Frustrating spins 1/2 on a polyhedron of 8 triangles and 2 quadrilaterals

All 8 sites have spin s = 1/2. H = Σ J Sᵢ·Sⱼ over 16 bonds:
J = 1 on 1–2, 1–4, 2–3, 2–5, 2–8, 3–4, 4–5, 4–8, 5–6, 5–7, 6–8, 7–8
J = x on 1–3, 3–5, 4–7, 6–7
As x rises from 0, bound the first point x* at which the ground state's total spin changes.

Bounds are rounded outwards (lower ones down, upper ones up), and the intercepts and slopes of the states' lines are rounded up.

Write H = A + xB. For x ≤ 0, Lieb–Mattis applies to the sublattices {1,3,5,8} and {2,4,6,7}, of spins 4×1/2 = 2 and 4×1/2 = 2, so S = 0. Let E be the lowest energy with S = 0, and F that of the other 4 sectors. Certified diagonalization (<0.1 s) gives, at x = 0:
S | multiplets | energy ≥ | slope ⟨B⟩ ≤
0 | 14 | −4.646 | 0.948
1 | 28 | −4.137 | 0.874
2 | 20 | −2.792 | 0.869
3 | 7 | −0.415 | 0.927
The one sector left out has energy ≥ 2.999.

Split B into solvable pieces, with S(…) summing spins:
  S₃·S(1,5) ≥ −(1/2)×(1 + 1) = −1; likewise S₇·S(4,6)
So B ≥ −2×1 = −2. By Weyl, F ≥ −4.137 − 2x while E's state at x = 0 gives E ≤ −4.645 + 0.948x, so x* ≥ 0.508/2.948 ≥ 0.172.

E and F are concave, so they lie above their chords and below their states' lines ⟨A⟩ + x⟨B⟩. The spin holds while one of E's lines is under F's chords, and has changed once one of F's lines is under E's chords.
x = 2: E ≥ −5.968 with line −1.984 − 1.991x, and F ≥ −5.001 (S = 1) with line −1.036 − 1.981x.
  −4.645 + 0.948x minus F's chord is −0.508 at 0 and 2.252 at 2, so x* ≥ 2×0.508/2.76 ≥ 0.36.
x = 1: E ≥ −4.004 with line −2.303 − 1.699x, and F ≥ −3.543 (S = 1) with line −3.412 − 0.129x.
  [0, 1] is safe: at worst, where two of E's lines meet at 2.342/2.647, −3.806 < −3.612.
  [1, 2] is safe: at worst, at 1, −4.002 < −3.543.

So S = 0 for every x up to 2, and x* is larger, if it exists. Classical spins start to cant near 0.638. Further diagonalization finds a ground state with S = 0 at x = 3, 5 and 10.